Moment bounds for a dimer of edge-sharing t₂g ions with six electrons

The cluster has six orbitals and six electrons, with model parameters in eV:
- ion A: orbitals xz, yz and xy at ε = 0; U = 2, J = 0.3
- ion B: orbitals xz, yz and xy at ε = −2; U = 2, J = 0.3
Each atom has Σ εᵢnᵢ + U Σ nᵢ↑nᵢ↓, plus Kanamori's (U − 5J/2)nᵢnⱼ − 2J Sᵢ·Sⱼ + J(c†ᵢ↑c†ᵢ↓cⱼ↓cⱼ↑ + h.c.) for each pair of its orbitals. The hopping −t Σσ (c†ᵢσ cⱼσ + h.c.) has t = 0.2 for A(xy)–B(xy); t = −0.2 for A(xz)–B(yz) and A(yz)–B(xz).

E(S) is this finite model's lowest energy with total spin S, measured from 0.6 eV, the rounded minimum without hopping. Do high-degree operators on single atoms or bilinears between atoms give the better lower bound?

Bounds are rounded outwards (lower ones down, upper ones up, after a tiny safety margin that can shift even round values). Gaps and percentages come from the printed numbers, and those marked ≤ are rounded up.

Writing n(s) for n electrons with spin s, the interacting atoms have these lowest energies at and near their fillings:
- A: 2(0) at 1.7; 2(1) at 1.1; 3(1/2) at 4.2; 3(3/2) at 3.3; 4(0) at 8.7; 4(1) at 8.1
- B: 2(0) at −2.3; 2(1) at −2.9; 3(1/2) at −1.8; 3(3/2) at −2.7; 4(0) at 0.7; 4(1) at 0.1

Without hopping, a lowest state has 3(3/2) on A and 3(3/2) on B, at 3.3 − 2.7. With it, numerical eigenvectors give E(0) ≤ −0.2631, E(1) ≤ −0.2154, E(2) ≤ −0.1269 and E(3) ≤ 0.0001. For certified lower bounds we minimize ⟨H⟩ over symmetric moments that make ⟨X†Y⟩ positive semidefinite for X and Y in one list for the whole cluster, in a state annihilated by Σnᵢ − 6, by the total Sᶻ − S and S⁺, and by operators that lead to an impossible sector. The list always has 1, c, c† and the bilinears within each atom.

One route adds the bilinears between atoms, which gives the D, Q and G conditions. The other makes each interacting atom's density matrix positive, and adds the spin-½ parts of its cubic operators c†cc and quintic ones c†c†ccc, with adjoints, in which just one orbital, a hopping one, appears an odd number of times. For example, with A's orbitals numbered in order, the commutator of c₁↑ with that atom's energy is 2n₁↓c₁↑ + 1.1n₂↑c₁↑ + 1.4n₂↓c₁↑ − 0.3S⁻₂c₁↓ + 0.3c†₁↓c₂↓c₂↑ + 1.1n₃↑c₁↑ + 1.4n₃↓c₁↑ − 0.3S⁻₃c₁↓ + 0.3c†₁↓c₃↓c₃↑. Spin dressing adds Sᶻc↑ + S⁻c↓, with an ion's spin and another atom's hopping electron.

constraints | moments for each S | seconds | E(0) ≥ | E(1) ≥ | E(2) ≥ | gap/|E(0)|
atomic density matrices | 87, 176, 176 | 0.4 | −1.201 | −0.801 | −0.401 | 356%
those + cubic | 183, 368, 368 | 1.5 | −0.3229 | −0.2539 | −0.1369 | 23%
those + cubic + quintic | 1183, 2368, 2368 | 39 | −0.2659 | −0.2326 | −0.1319 | 1.1%
DQG | 71, 156, 156 | 0.4 | −0.380 | −0.3033 | −0.1270 | 44%
DQG + atomic density matrices | 109, 232, 232 | 0.6 | −0.3333 | −0.2533 | −0.1270 | 27%
both routes | 1183, 2380, 2380 | 37 | −0.2659 | −0.2242 | −0.1270 | 1.1%
both + spin dressing | 1271, 2592, 2592 | 47 | −0.2653 | −0.2206 | −0.1270 | 0.84%

For the singlet, which hopping takes down to −0.263 eV, DQG leaves 42 times the gap that the atomic route does. The trial states put the triplet 47.7 meV above the singlet, and the table proves at least 42.5 meV. These are some uncertified optimal moments for S = 0, each rounded on its own, where a hop is Σσ (c†c + h.c.).

mean of | first row | with cubic | DQG | last row | trial state, symmetrized
electrons in A(xz) | 1.000 | 0.898 | 0.888 | 0.918 | 0.920
electrons in A(xy) | 1.000 | 0.898 | 0.888 | 0.918 | 0.920
electrons in B(xz) | 1.000 | 1.102 | 1.112 | 1.082 | 1.080
electrons in B(xy) | 1.000 | 1.102 | 1.112 | 1.082 | 1.080
spin squared on A | 3.750 | 3.113 | 3.104 | 3.258 | 3.272
spin squared on B | 3.750 | 3.113 | 3.104 | 3.258 | 3.272
hop A(xz)–B(yz) | −2.000 | −0.962 | −0.828 | −0.804 | −0.794
hop A(xy)–B(xy) | 2.000 | 0.962 | 0.828 | 0.804 | 0.794
spin product of A and B | −3.750 | −3.113 | −3.104 | −3.258 | −3.272

Scaling every hopping changes the comparison as follows.

S | factor | E(S) ≤ | with cubic | gap | DQG | gap
0 | 0.25 | −0.0186 | −0.0216 | 16% | −0.0883 | 375%
0 | 0.5 | −0.0720 | −0.0864 | 20% | −0.1636 | 127%
0 | 2 | −0.8872 | −1.006 | 13% | −0.994 | 12%
0 | 4 | −2.6940 | −2.7768 | 3.1% | −2.7660 | 2.7%
1 | 0.25 | −0.0154 | −0.0175 | 14% | −0.0802 | 421%
1 | 0.5 | −0.0598 | −0.0688 | 15% | −0.1367 | 129%
1 | 2 | −0.6855 | −0.804 | 17% | −0.7667 | 12%
1 | 4 | −1.9097 | −2.169 | 14% | −1.9865 | 4.0%
2 | 0.25 | −0.009291 | −0.00946 | 1.8% | −0.009292 | ≤0.02%
2 | 0.5 | −0.035772 | −0.0372 | 4.0% | −0.035773 | ≤0.01%
2 | 2 | −0.38803 | −0.4337 | 12% | −0.38804 | ≤0.01%
2 | 4 | −1.01861 | −1.141 | 12% | −1.01862 | ≤0.01%